Lowest level of a quantum-well structure with 450 meV barriers

In this cross-section the outer rectangles reach to infinity. The inner columns are 6, 5 and 3 nm wide, and the inner rows, from the top, 6, 6 and 5 nm high.

  1   [2]   3    4    5
  6   [7]   8   [9]  10
 11  [12] [13] [14]  15
 16  [17]  18   19   20
 21   22   23   24   25

Brackets mark the well material, with V = 0 and effective mass m = 0.025. Elsewhere V = 450 meV and m = 0.067. Bound the lowest level E of −∇·c∇ + V in the plane, where c = (38.1/m) meV·nm², and its binding energy below the continuum of the quantum wells. Where is the coarse lower bound's slack?

Bounds, including those on the binding energy, are rounded outwards (lower ones down, upper ones up). Gaps and binding energies come from the printed bounds.

In meV and nm, c = 1524 in the well and 568.7 outside. Motion along any one column or row costs at least that line's one-dimensional lowest level ε.

line | well widths | ε ≥
column 1, 6, 11, 16, 21 | no well | 450
column 2, 7, 12, 17, 22 | unbounded | 0
column 3, 8, 13, 18, 23 | 6 nm | 112.2
column 4, 9, 14, 19, 24 | 12 nm | 47.4
column 5, 10, 15, 20, 25 | no well | 450
row 1, 2, 3, 4, 5 | 6 nm | 112.2
row 6, 7, 8, 9, 10 | 6 nm and 3 nm | 112.2
row 11, 12, 13, 14, 15 | 14 nm | 38.2
row 16, 17, 18, 19, 20 | 6 nm | 112.2
row 21, 22, 23, 24, 25 | no well | 450

The outermost lines put the continuum's edge between 112.271 and 112.272. With ε as the potential along the other axis, and the smaller c throughout, the adiabatic bound is E ≥ 59.6 by columns and 76.9 by rows. Hard walls around a 6 nm strip give E ≤ 1524×π²/36 ≤ 417.9, too high to show binding.

Hersch's method gives each shared border its own number p, and adds p∫ψ² over that border to the energy on one side and −p∫ψ² on the other, which changes nothing in total. Each rectangle then separates into intervals with these Robin coefficients at their ends (c∂ψ/∂n + pψ = 0), and E is at least the lowest rectangle's level. The table gives each interval's two coefficients and its ground state, with rounded constants and coordinates measured within the rectangle, and adds up the exact levels, each rounded down.

rectangle | x ends: ground state | y ends: ground state | level ≥
1 | (open, −440): exp(0.774x) | (−50, open): exp(−0.0879y) | 450 − 340.5 − 4.4 = 105.1
2 | (440, 440): cos(0.272x − 0.82) | (−125, open): exp(−0.0820y) | 112.6 − 10.3 = 102.3
3 | (−440, −80): cosh(0.775(5−x) − 0.18) | (−10, open): exp(−0.0176y) | 450 − 341.4 − 0.2 = 108.4
4 | (80, 280): cos(0.405x − 0.33) | (−500, open): exp(−0.879y) | 450 + 93.4 − 439.7 = 103.7
5 | (−280, open): exp(−0.492x) | (−345, open): exp(−0.607y) | 450 − 137.9 − 209.4 = 102.7
6 | (open, −445): exp(0.783x) | (−5, 50): cos(0.103y + 0.085) | 450 − 348.3 + 6.0 = 107.7
7 | (445, 335): cos(0.258x − 0.85) | (−85, 125): sinh(0.0138(6−y) + 0.17) | 101.8 − 0.3 = 101.5
8 | (−335, −230): cosh(0.604(5−x) − 0.81) | (−280, 10): cosh(0.495(6−y) + 0.036) | 450 − 207.2 − 139.3 = 103.5
9 | (230, 435): cos(0.358x − 0.40) | (−380, 500): sinh(0.246(6−y) + 0.97) | 194.9 − 92.0 = 102.9
10 | (−435, open): exp(−0.765x) | (−100, 345): sinh(0.138(6−y) + 0.23) | 450 − 332.8 − 10.9 = 106.3
11 | (open, −445): exp(0.783x) | (35, 5): cos(0.104y − 0.54) | 450 − 348.3 + 6.0 = 107.7
12 | (445, 90): cos(0.206x − 0.96) | (165, 85): cos(0.157y − 0.60) | 64.6 + 37.6 = 102.2
13 | (−90, 260): sin(0.101(5−x) + 0.54) | (355, 280): cos(0.238y − 0.77) | 15.6 + 86.6 = 102.2
14 | (−260, 470): sinh(0.0767(3−x) + 0.25) | (500, 380): cos(0.271y − 0.88) | −9.0 + 111.7 = 102.7
15 | (−470, open): exp(−0.827x) | (270, 100): sin(0.271y + 0.52) | 450 − 388.5 + 41.8 = 103.3
16 | (open, −455): exp(0.800x) | (300, −35): sin(0.182y + 0.33) | 450 − 364.1 + 18.9 = 104.8
17 | (455, 260): cos(0.247x − 0.88) | (485, −165): sin(0.0746y + 0.23) | 93.1 + 8.4 = 101.5
18 | (−260, −50): cosh(0.470(5−x) − 0.19) | (170, −355): cosh(0.625y + 0.52) | 450 − 125.4 − 222.3 = 102.3
19 | (50, 350): sin(0.402(3−x) + 0.58) | (400, −500): cosh(0.879y + 1.1) | 450 + 92.0 − 439.7 = 102.3
20 | (−350, open): exp(−0.615x) | (440, −270): sinh(0.473y + 0.71) | 450 − 215.5 − 127.2 = 107.3
21 | (open, −325): exp(0.572x) | (open, −300): exp(0.528y) | 450 − 185.8 − 158.3 = 105.9
22 | (325, 410): sin(0.355(6−x) + 0.46) | (open, −485): exp(0.853y) | 450 + 71.5 − 413.7 = 107.8
23 | (−410, 160): cosh(0.721(5−x) + 0.41) | (open, −170): exp(0.299y) | 450 − 296.0 − 50.9 = 103.1
24 | (−160, 40): cosh(0.335(3−x) + 0.21) | (open, −400): exp(0.703y) | 450 − 64.0 − 281.4 = 104.6
25 | (−40, open): exp(−0.0703x) | (open, −440): exp(0.774y) | 450 − 2.9 − 340.5 = 106.6

Hence E ≥ 101.5, set by rectangles 7 and 17. Subdividing tightens this. Each row below uses the optimal p on its grid for the lower bound, and Rayleigh–Ritz with piecewise biquadratic functions for the upper one. Those end in exponential tails.

parts per inner side | per open side | numbers p | lower | upper | gap/binding | time
1 | 1 | 40 | 102.4 | 107.5 | 75% | 8 ms
2 | 2 | 180 | 104.2 | 105.9 | 25% | 20 ms
4 | 4 | 760 | 105.09 | 105.51 | 6.1% | 70 ms
8 | 8 | 3120 | 105.34 | 105.45 | 1.6% | 0.4 s
16 | 17 | 13284 | 105.414 | 105.441 | 0.40% | 2.9 s

It binds by 6.830 to 6.858 meV (the table divides by the first), where the adiabatic bound allows 35.4 and the certificate 10.8.

With undivided rectangles, the best p makes all 25 levels equal, and their Lagrange multipliers act as probabilities. On the best trial state the 25 inequalities have a total slack of 105.441 − 102.4 ≈ 3.0. The shares, uncertified, are:

rectangle | multiplier | trial probability | slack
12 | 28.1% | 28.0% | 6.0%
7 | 19.4% | 19.2% | 6.9%
13 | 18.2% | 15.9% | 6.2%
2 | 12.1% | 15.0% | 1.7%
17 | 9.3% | 8.5% | 5.6%
14 | 3.3% | 2.9% | 1.1%
8 | 2.3% | 2.6% | 42.6%
18 | 1.5% | 1.6% | 23.6%
11 | 1.2% | 1.3% | 0.1%
6 | 1.1% | 1.1% | <0.1%
3 | 0.8% | 1.0% | 0.9%
1 | 0.8% | 0.9% | <0.1%
9 | 0.7% | 0.7% | 2.5%
22 | 0.3% | 0.3% | 0.5%
19 | 0.2% | 0.2% | 1.0%
23 | <0.1% | <0.1% | 0.7%
the other nine together | 0.9% | 0.8% | 0.6%
sum as rounded | 100.2% | 100.0% | 100.0%